Choosing N-representability conditions beyond P, Q and G: 6 electrons in 7 orbitals of the cation B1C=[NH+]1 with its B–C bond stretched to 1.90 Å

The cation CH₃BN⁺ (SMILES B1C=[NH+]1), with its B–C bond stretched from 1.50 to 1.90 Å. Bond lengths in Å: C–N 1.31; B–H4 1.15. We keep 6 electrons in 7 delocalized RHF/6-31G* orbitals, named by their main parts, and freeze the other 14. Filled in the mean field: 1 = σ(B–H4), 2 = π(C–N), 3 = sp(B) + sp(C). Empty: 4 = p(B) − π*(C–N), 5 = p(B) + π*(C–N), 6 = sp(B) − sp(C), 7 = σ*(B–H4).

H = Σ h_pq E_pq + ½ Σ (pq|rs)(E_pq E_rs − δ_qr E_ps), where E_pq = a_p†a_q + b_p†b_q, and a and b annihilate up and down electrons. Our bounds are for this finite model, defined by these rounded integrals, with h_pq = h_qp, (pq|rs) = (qp|rs) = (rs|pq) and all others zero. Repulsion integrals under 15 were replaced by their mean field. All energies are in millihartree.
h11 = −2535, h22 = −2507, h33 = −2496, h44 = −2157, h55 = −2130, h66 = −2187, h77 = −1635, h13 = −23, h16 = −56, h17 = −106, h24 = −2, h25 = −8, h45 = 19, h67 = 60
(11|11) = 628, (11|22) = 245, (11|33) = 276, (11|44) = 361, (11|55) = 269, (11|66) = 401, (11|77) = 605, (22|22) = 533, (22|33) = 351, (22|44) = 340, (22|55) = 443, (22|66) = 325, (22|77) = 254, (33|33) = 551, (33|44) = 371, (33|55) = 399, (33|66) = 429, (33|77) = 273, (44|44) = 407, (44|55) = 367, (44|66) = 394, (44|77) = 356, (55|55) = 434, (55|66) = 354, (55|77) = 270, (66|66) = 479, (66|77) = 391, (77|77) = 643
(13|13) = 25, (14|14) = 34, (16|16) = 45, (17|17) = 130, (24|24) = 43, (25|25) = 108, (34|34) = 16, (35|35) = 30, (36|36) = 101, (45|45) = 104, (46|46) = 26, (47|47) = 19, (67|67) = 33
(11|13) = −60, (11|17) = −22, (11|24) = 52, (11|25) = 16, (11|36) = 81, (11|45) = 95, (11|67) = 43, (22|13) = 17, (22|17) = 34, (22|24) = −18, (22|25) = −108, (22|36) = −23, (22|45) = −29, (22|67) = −30, (33|13) = 49, (33|16) = 17, (33|17) = 30, (33|24) = −42, (33|25) = 50, (33|36) = −95, (33|45) = −74, (33|67) = −28, (44|16) = 19, (44|17) = 56, (44|25) = 33, (44|67) = −15, (55|13) = 22, (55|17) = 36, (55|24) = −32, (55|25) = −32, (55|36) = −45, (55|45) = −53, (55|67) = −24, (66|13) = 18, (66|16) = 44, (66|17) = 53, (66|24) = 15, (66|25) = 32, (66|36) = 22, (66|45) = 23, (77|13) = −63, (77|16) = −26, (77|17) = −59, (77|24) = 52, (77|36) = 80, (77|45) = 90, (77|67) = 40
(13|16) = 21, (13|36) = −22, (13|45) = −24, (14|15) = 21, (14|47) = 22, (16|17) = 29, (16|36) = 17, (17|37) = −31, (17|45) = 20, (17|67) = −36, (23|35) = 16, (24|36) = 47, (24|45) = 63, (25|36) = −20, (25|45) = −24, (34|35) = −16, (35|46) = 19, (36|45) = 79, (37|67) = 15

How cheaply can we bound the energy E of the lowest singlet to within 3? The variational 2-RDM (two-electron reduced density matrix) lower bound, or bootstrap, is a semidefinite program. Its unknowns are the one- and two-body moments (expectation values), and it minimizes ⟨H⟩ under conditions that the true state meets. The moments that it finds, the minimizer, need not be those of any state. They can be taken real, and averaged over spin rotations and the changes of orbitals' signs that leave H unchanged. We start with the sum rules ⟨N⟩ = 6, ⟨E_pq N⟩ = 6⟨E_pq⟩ and ⟨S²⟩ = 0, and with ⟨O†O⟩ ≥ 0 for every O that removes two electrons (the P condition), adds two (Q) or moves one (G). At each step we try further conditions, going on to larger ones, up to a limit, if none gains much. We shortlist them by their results, and from that list keep the cheapest that meets the target, or else the cheapest that gains at least nine tenths as much as the best.

For orbital 1, say, α1 = a1†a1, β1 = b1†b1, α1′ = 1 − α1, n1 = E11, m1 = 2 − n1, S1 is its spin, and z1, s1 and d1 project on zero, single and double occupation. A configuration lists the number of electrons in each orbital. The upper bound comes from a truncated configuration-interaction (CI) trial state, here multireference CISD (up to two electrons moved from 2220000 or 2020200), at −9980.38. Its main configurations, with their weights rounded down, are 2220000 94.0%, 2020200 1.5%, 2111010 1.0%, 2200020 1.0%, 0220002 0.43%, 2210010 0.40%. We build several such states with the help of full CI, which is affordable here, and pick one with a small error. Full CI also guides the search, by showing how much is left to gain. Numbers are computed in floating point unless they are called proved. Proved bounds are rounded outwards. Unproved energies and gains can be off by 1 in their last digit, as we round them so that they add up. Working uses the printed numbers, an expectation value given without working uses the unrounded moments, and a 0 may be a small number rounded.

Step 1. P, Q and G give −9994.23, which leaves a gap of 13.85. We show a few of the moments, rounded, in units of 10⁻⁴. We mostly pick ones that differ a lot from the trial state's, or that a test below depends on.
moment | meaning | trial state | minimizer
d6 | orbital 6 doubly occupied | 122 | 219
m1m2 | holes in σ(B–H4) times holes in π(C–N) | 6 | 528
m1n5 | holes in σ(B–H4) times electrons in orbital 5 | 17 | 531
m2n4 | holes in π(C–N) times electrons in orbital 4 | 152 | 546
m2n5 | holes in π(C–N) times electrons in orbital 5 | 690 | 923
n4n5 | electrons in orbital 4 times electrons in orbital 5 | 26 | 400
E42E63 | electrons from π(C–N) to orbital 4 and from orbital 3 to orbital 6 | −1958 | −2608
Against the trial state, the minimizer changes the terms of H that move no electrons by +20.9. Among the others, it saves most on moving two electrons from π(C–N) and orbital 3 to orbitals 4 and 6 (−6.1), then a pair from π(C–N) to orbital 5 (−3.2), then a pair from orbital 3 to orbital 6 (−3.2).
With K = n4 + n5 + n6 + n7 electrons excited, ⟨K(K − 1)⟩/⟨K⟩ would be 1 for double excitations alone. It is 0.98 in the trial state and 2.53 in the minimizer, whose excitations come in larger bunches.

To find the numbered tests, we scan thousands of simple inequalities at the minimizer, and pick a few that it breaks, favouring short ones with a large estimated gain. For contrast, we sometimes add one that it meets.

(1) Let F be the part of H on orbital 5 and σ*(B–H4), with the mean field of electrons outside (2 in orbital 1, 2 in orbital 2, 2 in orbital 3), which makes h55 = −46, h77 = 499 and h57 = 0.
Diagonalizing it for each number of electrons and spin that can occur there, and rounding down to eighths, shows that F is at least: (0, 0) 0, (1, ½) −46, (2, 0) 342, (2, 1) 723, (3, ½) 1381, (4, 0) 3063.
With X = n5 + n7 and T = S5 + S7, it follows that F ≥ L = −424 X + 297 X² − 32 T². This is a subsystem constraint.
As plain numbers, the minimizer has ⟨F⟩ = 26.04, ⟨X⟩ = 0.0672, ⟨X²⟩ = 0.1711 and ⟨T²⟩ = 0.0047, so ⟨F − L⟩ = 26.04 + 424(0.0672) − 297(0.1711) + 32(0.0047) ≈ 3.87, so it holds. The trial state gives 7.84.

Erdahl's T2 condition is ⟨O†O + OO†⟩ ≥ 0 for any sum O of products of a creator followed by two annihilators. The three-body terms cancel.
(2) This tests the amplitude for moving a pair from π(C–N) to orbital 5 with the T2 operators u = b5†a2a4, v = b4†a2a4 and w = b2†a4a5, writing (u,v) for ⟨u†v + vu†⟩.
(u,u) = ⟨α2α4β5′ + α2′α4′β5⟩ = ⟨½ n4 − ¼ m2n4 + ¼ m2n5 − ¼ n4n5 + ⅓ S2·S4 + ⅓ S2·S5 + ⅓ S4·S5⟩ = ½(334) − ¼(546) + ¼(923) − ¼(400) + ⅓(−85) + ⅓(−37) + ⅓(−6) ≈ 119
(v,v) = ⟨α2α4β4′ + α2′α4′β4⟩ = ⟨½ n4 − d4 + ⅔ S2·S4⟩ = ½(334) − 93 + ⅔(−85) ≈ 17.3
(w,w) = ⟨β2′α4α5 + β2α4′α5′⟩ = ⟨1 − ½ m2 − ½ n4 − ½ n5 + ¼ m2n4 + ¼ m2n5 + ¼ n4n5 + ⅓ S2·S4 + ⅓ S2·S5 + ⅓ S4·S5⟩ = 10000 − ½(588) − ½(334) − ½(515) + ¼(546) + ¼(923) + ¼(400) + ⅓(−85) + ⅓(−37) + ⅓(−6) ≈ 9706
(u,v) = ⟨b5†b4α2′ − b5†b4α4⟩ = ⟨−½ n4E54 + ⅓ E54m2 − ⅙ E52E24⟩ = −½(−3) + ⅓(−145) − ⅙(−164) = −19.5
(u,w) = ⟨a5†b5†b2a2⟩ = ⟨½ E52²⟩ = ½(−2748) = −1374
(v,w) = ⟨a5†b4†b2a2⟩ = ⟨½ E42E52⟩ = ½(−72) = −36
For O = 7u + 2v + w, (O,O) = 49(119) + 4(17.3) + 9706 + 28(−19.5) + 14(−1374) + 4(−36) ≈ −4320, which is impossible. The trial state gives 748. Mixing in 4320/5068 ≈ 85% of the trial state would repair it, so alone it can close at most that much of the gap.

(3) An odd number of electrons in orbitals 2, 4 and 5 leaves a net spin. With Y = m2 − n4 − n5 + 1 and T = S2 + S4 + S5, Y + 2Tz is odd, so its square is at least 1, and averaging over rotations gives 3Y² + 4T² ≥ 3.
⟨Y²⟩ = ⟨1 + 3 m2 − n4 − n5 + 2 z2 + 2 d4 + 2 d5 − 2 m2n4 − 2 m2n5 + 2 n4n5⟩ = 10000 + 3(588) − 334 − 515 + 2(218) + 2(93) + 2(228) − 2(546) − 2(923) + 2(400) = 9855
⟨T²⟩ = ⟨¾ s2 + ¾ s4 + ¾ s5 + 2 S2·S4 + 2 S2·S5 + 2 S4·S5⟩ = ¾(152) + ¾(148) + ¾(60) + 2(−85) + 2(−37) + 2(−6) = 14
⟨3Y² + 4T² − 3⟩ = 3(9855) + 4(14) − 30000 = −379, which is impossible. The trial state gives 5.7.

(4) The spin of orbital 3 can couple to orbital 6 only while that holds one electron, and S3·S6 is −¾ in a singlet and ¼ in a triplet. So S3·S6 ≥ −¾ s6.
⟨¾ s6 + S3·S6⟩ = ¾(188) + (−156) = −15, which is impossible. The trial state gives 8. So alone it can close at most 15/23 ≈ 65% of the gap.

T1 is like T2, but for products of three annihilators. T2′ extends T2 by letting each of its two squares add its own single annihilators, on any of the same orbitals, to O. Braces limit O to some orbitals. Three sets in braces give the orbitals for each of O's three factors. We can ask that a few orbitals have a positive reduced density matrix, with only the electron numbers and spins that the other orbitals can complete. Its higher moments are new unknowns, shared with any other condition on those orbitals.
A condition's cost is its number of Lagrange multipliers: one for an equation or inequality, and r(r + 1)/2 for each spin block with r rows, which makes 3724 for P, Q and G. Its least eigenvalue is that of its matrix at the current minimizer, in the moments' units, with a row for each distinct product of operators. Its gain is the rise in the bound when we add it and solve again. A density matrix has a row for each allowed state. Higher moments are chosen to make the least eigenvalue as large as possible, even where kept conditions share them.
To search for good orbitals for a type of condition, we estimate the gains of many choices, solve with up to three of the most promising, and list the best. Other candidates may just take the orbitals of a numbered test. In all we solve with 21 conditions, and list 11.
condition | cost | least eigenvalue | gain
(1) alone | 1 | – | 0.00
(3) alone | 1 | – | 0.13
(4) alone | 1 | – | 0.06
(2) alone | 1 | – | 0.84
(2) with any coefficients | 6 | −80 | 0.88
(4) for every choice of orbitals | 42 | – | 0.08
T2′ on {3,6} | 81 | −11 | 0.07
density matrix of {2,4,5} | 105 | −10 | 3.14
T1 on {2,3,4,5} | 220 | −110 | 3.43
T2 on {1,3,5,6}†{5}{2,3,4} | 378 | −70 | 0.71
T1 on {2,4}{2,3,5,6}{2,3,5,6} | 451 | −103 | 4.62
We keep T1 on {2,4}{2,3,5,6}{2,3,5,6}, and the gap falls to 9.23.

Step 2.
moment | meaning | trial state | minimizer
d6 | orbital 6 doubly occupied | 122 | 188
z1 | σ(B–H4) empty | 76 | 138
m1m3 | holes in σ(B–H4) times holes in orbital 3 | 16 | 363
m1n5 | holes in σ(B–H4) times electrons in orbital 5 | 17 | 377
E42E63 | electrons from π(C–N) to orbital 4 and from orbital 3 to orbital 6 | −1958 | −2314
⟨K(K − 1)⟩/⟨K⟩ is 2.08, against 0.98 in the trial state.

(5) An odd number of electrons in orbital 3 leaves a net spin. With Y = m3 − 1 and T = S3 + 2 S6 + 2 S7, Y + 2Tz is odd, so 3Y² + 4T² ≥ 3.
⟨Y²⟩ = ⟨1 − m3 + 2 z3⟩ = 10000 − 609 + 2(179) = 9749
⟨T²⟩ = ⟨¾ s3 + 3 s6 + 3 s7 + 4 S3·S6 + 4 S3·S7 + 8 S6·S7⟩ = ¾(252) + 3(186) + 3(4) + 4(−157) + 4(2) + 8(−3) = 115
⟨3Y² + 4T² − 3⟩ = 3(9749) + 4(115) − 30000 = −293, which is impossible. The trial state gives 19.2.

(6) The spin of orbital 6 can couple to σ(B–H4) only while that holds one electron. So S1·S6 ≤ ¼ s1.
⟨¼ s1 − S1·S6⟩ = ¼(16) − 14 = −10, which is impossible. The trial state gives 4.6.

(7) W = 5 S3·S6 − 3 S1·S6 vanishes unless orbital 6 has an unpaired electron. If only orbital 3 has one too, W ≥ −15/4, and if only 1 has, W ≥ −¾. If both have, W is ½ in the quartet and −4 or 3 in the doublets. So W ≥ −4 s6.
⟨4 s6 + 5 S3·S6 − 3 S1·S6⟩ = 4(186) + 5(−157) − 3(14) = −83, which is impossible. The trial state gives 87.

Doublet or quartet limits O to that spin.
We solve with 31 conditions, and list 12. From a long list like this one we also drop some at random, but never the best of all.
condition | cost | least eigenvalue | gain
(5) alone | 1 | – | 0.06
(6) for every choice of orbitals | 42 | – | 0.05
quartet T1 on {1,3,4,5,6} | 55 | −25 | 0.12
T2′ on {3,6} | 81 | −12 | 0.13
density matrix of {1,3,6} | 105 | −5.6 | 1.25
density matrix of {3,6,7} | 105 | −0.99 | 0.21
(7) for every choice of orbitals | 210 | – | 0.08
T1 on {2,3,4,5} | 220 | −19 | 0.10
T1 on {2,3,4,5,6} | 875 | −43 | 1.01
density matrix of {1,3,6,7} | 902 | −2.2 | 2.89
T1 on {1,6}{3,4,6,7}{3,4,5,6,7} | 1082 | −38 | 0.88
T2′ on {1,6,7}†{1,6}{1,3,6,7} | 1110 | −42 | 1.34
The last addition has cut the gain of T1 on {2,3,4,5} from 3.43 to 0.10. We keep the density matrix of {1,3,6,7}, and the gap falls to 6.34.

Step 3.
moment | meaning | trial state | minimizer
d4 | orbital 4 doubly occupied | 19 | 61
m1m2 | holes in σ(B–H4) times holes in π(C–N) | 6 | 248
m1n5 | holes in σ(B–H4) times electrons in orbital 5 | 17 | 232
E63² | a pair from orbital 3 to orbital 6 | −1986 | −2240
E42E45 | electrons from π(C–N) to orbital 4 and from orbital 5 to orbital 4 | −18 | −60
⟨K(K − 1)⟩/⟨K⟩ is 1.64, against 0.98 in the trial state.

(8) This tests the amplitude for moving two electrons from π(C–N) and orbital 5 to orbital 4 with the T2 operators u = b4†a2a4, v = b4†a2a5 and w = b5†a4a5.
(u,u) = ⟨α2α4β4′ + α2′α4′β4⟩ = ⟨½ n4 − d4 + ⅔ S2·S4⟩ = 12
(v,v) = ⟨α2β4′α5 + α2′β4α5′⟩ = ⟨½ n5 + ¼ m2n4 − ¼ m2n5 − ¼ n4n5 + ⅓ S2·S4 + ⅓ S2·S5 + ⅓ S4·S5⟩ = 24
(w,w) = ⟨α4α5β5′ + α4′α5′β5⟩ = ⟨½ n5 − d5 + ⅔ S4·S5⟩ = 34
(u,v) = ⟨a5†a4 − a5†a4α2′ − a5†a4β4⟩ = ⟨½ E54 − ½ n4E54 − ⅙ E54m2 − ⅙ E52E24⟩ = −23
(u,w) = ⟨a5†b4†b5a2⟩ = ⟨⅙ E42n5 + ⅓ E52E45⟩ = 8
(v,w) = ⟨−a4†b4†b5a2⟩ = ⟨−½ E42E45⟩ = 30
For O = u + v − w, (O,O) = 12 + 24 + 34 + 2(−23) − 2(8) − 2(30) = −52, which is impossible. The trial state gives 8.3.

We solve with 27 conditions, and list 12.
condition | cost | least eigenvalue | gain
T2 on {4,5}†{2,4}{4,5} | 126 | −22 | 0.34
T1 on {1,3}{3,6}{2,4,5} | 276 | −44 | 0.55
quartet T2 on {1,2,4,5} | 300 | −29 | 0.66
T2 on {2,4,5} | 423 | −24 | 0.47
T2′ on {2,4,5} | 606 | −31 | 0.64
T2 on {1,4,5}†{2,4}{1,4,5} | 681 | −26 | 0.48
T1 on {2,3,4,5,6} | 875 | −31 | 0.77
T2′ on {1,6,7}†{1,6}{1,3,6,7} | 1110 | 0.59 | 0.00
quartet T2 on {2,3,4,5,6} | 1275 | −28 | 1.09
T2′ on {1,2,4,5}†{1,2,5}{1,2,4,5} | 2646 | −79 | 1.03
T1 on {1,2,3,4,5,6} | 2695 | −51 | 1.77
T2′ on {1,2,4,5} | 2928 | −80 | 1.06
We keep T1 on {1,2,3,4,5,6}, and the gap falls to 4.57.

Step 4.
moment | meaning | trial state | minimizer
m1m2 | holes in σ(B–H4) times holes in π(C–N) | 6 | 234
m1n5 | holes in σ(B–H4) times electrons in orbital 5 | 17 | 204
S2·S4 | spin correlation of π(C–N) and orbital 4 | −83 | −112
E54 | an electron from orbital 4 to orbital 5 | −96 | −137
E42E63 | electrons from π(C–N) to orbital 4 and from orbital 3 to orbital 6 | −1958 | −2226
Against the trial state, the minimizer changes the terms of H that move no electrons by +12.2. Among the others, it saves most on moving two electrons from π(C–N) and orbital 3 to orbitals 4 and 6 (−2.5), then a pair from orbital 3 to orbital 6 (−1.9), then an electron from orbital 3 to orbital 6 (−1.7).
⟨K(K − 1)⟩/⟨K⟩ is 1.40, against 0.98 in the trial state.

(9) This tests the amplitude for moving an electron from orbital 4 to orbital 5 with the T2 operators u = b4†a4a5, v = b5†a4a5, w = b2†a2a5 and x = b2†a2a4.
(u,u) = ⟨α4β4′α5 + α4′β4α5′⟩ = ⟨½ n4 − d4 + ⅔ S4·S5⟩ = 77
(v,v) = ⟨α4α5β5′ + α4′α5′β5⟩ = ⟨½ n5 − d5 + ⅔ S4·S5⟩ = 36
(w,w) = ⟨α2β2′α5 + α2′β2α5′⟩ = ⟨½ m2 − z2 + ⅔ S2·S5⟩ = 75
(x,x) = ⟨α2β2′α4 + α2′β2α4′⟩ = ⟨½ m2 − z2 + ⅔ S2·S4⟩ = 30
(u,v) = ⟨b5†b4 − b5†b4α4 − b5†b4α5⟩ = ⟨½ E54 − ½ E54n5 − ½ n4E54⟩ = −53
(u,w) = ⟨−a2†b4†b2a4⟩ = ⟨⅔ S2·S4⟩ = −75
(u,x) = ⟨a5†b2†b4a2⟩ = ⟨−⅙ E54m2 + ⅓ E52E24⟩ = −40
(v,w) = ⟨−a2†b5†b2a4⟩ = ⟨⅙ E54m2 − ⅓ E52E24⟩ = 40
(v,x) = ⟨a2†b5†b2a5⟩ = ⟨−⅔ S2·S5⟩ = 30
(w,x) = ⟨−a5†a4α2′ + a5†a4β2′⟩ = ⟨⅙ E54m2 − ⅓ E52E24⟩ = 40
For O = 4u + 4v + 3w − 2x, (O,O) = 16(77) + 16(36) + 9(75) + 4(30) + 32(−53) + 24(−75) − 16(−40) + 24(40) − 16(30) − 12(40) = −253, which is impossible. The trial state gives 40.

We solve with 6 conditions, and list 5.
condition | cost | least eigenvalue | gain
(9) alone | 1 | – | 0.14
(9) with any coefficients | 10 | −6.2 | 0.16
T1 on {3,7}{1,3,6}{2,4,5} | 681 | −28 | 0.13
density matrix of {1,2,4,5} | 902 | −0.99 | 0.86
T2 on {1,2,4,5} | 2380 | −35 | 0.49
We keep the density matrix of {1,2,4,5}, and the gap falls to 3.71.

Step 5.
moment | meaning | trial state | minimizer
m3 | holes in orbital 3 | 456 | 565
n4 | electrons in orbital 4 | 172 | 236
n6 | electrons in orbital 6 | 431 | 533
E63² | a pair from orbital 3 to orbital 6 | −1986 | −2178
E42E63 | electrons from π(C–N) to orbital 4 and from orbital 3 to orbital 6 | −1958 | −2194
⟨K(K − 1)⟩/⟨K⟩ is 1.16, against 0.98 in the trial state.

We solve with 19 conditions, and list 12.
condition | cost | least eigenvalue | gain
density matrices of all pairs | 315 | 0.30 | 0.00
T2 on {7}†{2,4,5}{1,3,6,7} | 378 | −4.9 | 0.03
T1 on {2,4}{1,3,7}{1,3,6,7} | 543 | −6.1 | 0.03
T2 on {1,2,4,5} | 2380 | 0.32 | 0.00
T1 on {1,3,4,5,6,7} | 2695 | −3.7 | 0.14
quartet T2 on {2,4,5,6,7}†{1,3,4,5,6,7}{2,3,4,5,6,7} | 5565 | −11 | 0.19
all of T1 | 6958 | −12 | 0.35
quartet T2 | 10878 | −15 | 0.38
T2′ on {2,3,4,5,6}†{2,3,4,6}{2,3,4,5,6,7} | 17363 | −13 | 0.37
T2 on {2,4,5,6,7}†{2,3,4,5,6}{2,3,4,5,6,7} | 18250 | −11 | 0.14
T2′ on {1,2,3,4,5,6} | 30201 | −23 | 1.06
T2 on {2,3,4,5,6,7}†{2,4,5,6,7}{1,2,3,4,5,6} | 42240 | −15 | 0.47
We keep T2′ on {1,2,3,4,5,6}, and the gap falls to 2.65.

These five additions cost 35151, and meet the target. Leaving out each addition in turn would lose 0.00, 0.76, 0.00, 0.01 and 1.06. So T1 on {1,2,3,4,5,6}, the costliest that the target can spare, could now be dropped, which would save 2695 and leave a gap of 2.65. For comparison, P, Q and G would leave 4.77 with all of T1 at a cost of 6958, or 2.17 with all of T2′ at a cost of 74781.

For the conditions that we kept, the Lagrange multipliers write H as a constant plus terms with nonnegative expectation values (a sum-of-squares certificate, too long to print). Rounding them and the trial state, checking in exact arithmetic and rounding the result outwards proves −9983.03 ≤ E ≤ −9980.37.
Evaluating the certificate in the trial state shows where the remaining gap is, rounded so as to add up: 0.11 in P, 0.20 in Q, 0.58 in G, 0.25 in the density matrix of {1,3,6,7}, 0.03 in T1 on {1,2,3,4,5,6}, 0.02 in the density matrix of {1,2,4,5} and 1.46 in T2′ on {1,2,3,4,5,6}. The other condition has under 0.01. Full CI gives −9982.20, so 1.82 of the gap is the trial state's own error.